Ground-state phase diagram of the Ising model on the square-octagon lattice

The infinite square-octagon lattice consists of the integer points (x, y) with exactly one coordinate divisible by 3, with metric R² = x² + y². Each site has a spin σ = ±1, and H = Σ J σᵢσⱼ + Σ Y σᵢσⱼσₖσₗ, counting each pair once, with couplings labelled by symmetry class. Y acts on every image of the square (0,−1), (−1,0), (1,0), (0,1) (1/4 per site).

class | R² | example | pairs per site
1 | 1 | (1,0) to (2,0) | 1/2
2 | 2 | (1,0) to (0,1) | 1
4 | 5 | (2,0) to (0,1) | 2

Bound the ground-state energy per site, E₀, for all real J₁, J₂, J₄ and Y.

With spatial averages C = ⟨σᵢσⱼ⟩ and U = ⟨σᵢσⱼσₖσₗ⟩, the energy per site is E = (1/2)J₁C₁ + J₂C₂ + 2J₄C₄ + (1/4)YU. An inequality that holds in every state of a small cluster can be averaged over all the cluster's symmetry images. That makes it a linear constraint on these moments in any configuration, periodic or not. Below, a, b, c, … are the values on a cluster's sites, in order, and brackets give the classes of their pairs.

On the triangle a (1,0), b (2,0), c (0,1) [ab in class 1; ac in 2; bc in 4], ⟨(b+c−a)²⟩ = 3 − 2C₁ − 2C₂ + 2C₄ ≥ 1, as the sum is odd, so L₁ = 1 − C₁ − C₂ + C₄ ≥ 0.
On the sites of L₁, (a−b+c)² ≥ 1 gives L₂ = 1 − C₁ + C₂ − C₄ ≥ 0.
On the sites of L₁, (a+b−c)² ≥ 1 gives L₃ = 1 + C₁ − C₂ − C₄ ≥ 0.
On the sites of L₁, (a+b+c)² ≥ 1 gives L₄ = 1 + C₁ + C₂ + C₄ ≥ 0.
On the square a (0,−1), b (−1,0), c (1,0), d (0,1), add these lines, whose means follow the arrows:
  −(ab + ac + bd + cd) → −4C₂
  2abcd → 2U
Over 2⁴ states the least sum is −2, so L₅ = 1 − 2C₂ + U ≥ 0.
On the sites of L₅, add:
  ab + ac + bd + cd → 4C₂
  2abcd → 2U
Over 2⁴ states the least sum is −2, so L₆ = 1 + 2C₂ + U ≥ 0.
On a (0,−1), b (−1,0), c (1,0), d (2,0), e (0,1), add:
  −2(ad + de) → −4C₄
  ae − bc → 0, in a further class 3, with R² = 4
  abce → U
Over 2⁵ states the least sum is −3, so L₇ = 3 − 4C₄ + U ≥ 0.
On the sites of L₇, add:
  2(ad + de) → 4C₄
  ae − bc → 0, in class 3
  abce → U
Over 2⁵ states the least sum is −3, so L₈ = 3 + 4C₄ + U ≥ 0.

These, with the obvious 1 − U ≥ 0, enclose a polytope with 10 vertices. As E is linear, its least value at a vertex bounds E₀ from below.

vertex | k with Lₖ = 0 | C₁ | C₂ | C₄ | U | E
I | 1, 2, 3, 5, 7 | 1 | 1 | 1 | 1 | (2J₁ + 4J₂ + 8J₄ + Y)/4
II | 1, 2, 4, 6, 8 | 1 | −1 | −1 | 1 | (2J₁ − 4J₂ − 8J₄ + Y)/4
III | 1, 2, 5, 6 | 1 | 0 | 0 | −1 | (2J₁ − Y)/4
IV | 1, 3, 4, 5, 8 | −1 | 1 | −1 | 1 | (4J₂ + Y − 2J₁ − 8J₄)/4
V | 3, 4, 5, 6 | −1 | 0 | 0 | −1 | (−2J₁ − Y)/4
VI | 2, 3, 4, 6, 7 | −1 | −1 | 1 | 1 | (8J₄ + Y − 2J₁ − 4J₂)/4
VII | 2, 5, 6, 7 | 1/2 | 0 | 1/2 | −1 | (J₁ + 4J₄ − Y)/4
VIII | 1, 5, 6, 8 | 1/2 | 0 | −1/2 | −1 | (J₁ − 4J₄ − Y)/4
IX | 3, 5, 6, 7 | −1/2 | 0 | 1/2 | −1 | (4J₄ − J₁ − Y)/4
X | 4, 5, 6, 8 | −1/2 | 0 | −1/2 | −1 | (−J₁ − 4J₄ − Y)/4

Periodic structures realize these:
I: σ = +1 everywhere.
II: σ = −1 only where x ≡ 1, 2 mod 3 (4-site cell).
III: σ = −1 only where x + 3y ≡ 1, 2 mod 6 (8-site cell).
IV: σ = −1 only where x + y ≡ 0 mod 2 (8-site cell).
V: σ = −1 only where x + 3y ≡ 0, 2, 5 mod 6 (8-site cell).
VI: σ = −1 only where 3x + y ≡ 0, 1, 5 mod 6 (8-site cell).
VII: σ = −1 only where y ≡ 0, 1, 2, 3, 5, 10 mod 12 (16-site cell).
VIII: σ = −1 only where y ≡ 0, 1 mod 4 (16-site cell).
IX: σ = −1 only where 2x + y ≡ 0, 1 mod 4 (16-site cell).
X: σ = −1 only where 2x + 3y ≡ 0, 1, 2, 3, 5, 10 mod 12 (16-site cell).

As all 10 are realized, the bound is always exact. A realized vertex is a ground state wherever no adjacent vertex (in brackets) is lower, for example:
VIII: J₁ + 2Y ≥ 4J₂ + 4J₄ (II), J₁ + 4J₄ ≥ 0 (III), 4J₂ + 2Y ≥ 3J₁ + 4J₄ (IV), J₁ ≤ 0 (X).
IX: 3J₁ + 4J₂ + 4J₄ + 2Y ≥ 0 (I), J₁ + 4J₄ ≤ 0 (V), 4J₄ + 2Y ≥ J₁ + 4J₂ (VI), J₁ ≥ 0 (VII).
X: 3J₁ + 2Y ≥ 4J₂ + 4J₄ (II), 4J₂ + 2Y ≥ J₁ + 4J₄ (IV), 4J₄ ≥ J₁ (V), J₁ ≥ 0 (VIII).

The last table starts from the box in which each moment has its own range, and admits the Lₖ by cluster size. It counts the region's vertices and those that a structure realizes. The searches whose results were kept took 0.4 s.

inequalities | vertices | realized | relative volume
none | 16 | 4 | 5.05
up to 3 sites | 8 | 4 | 1.68
up to 4 sites | 8 | 6 | 1.05
up to 5 sites | 10 | 10 | 1.00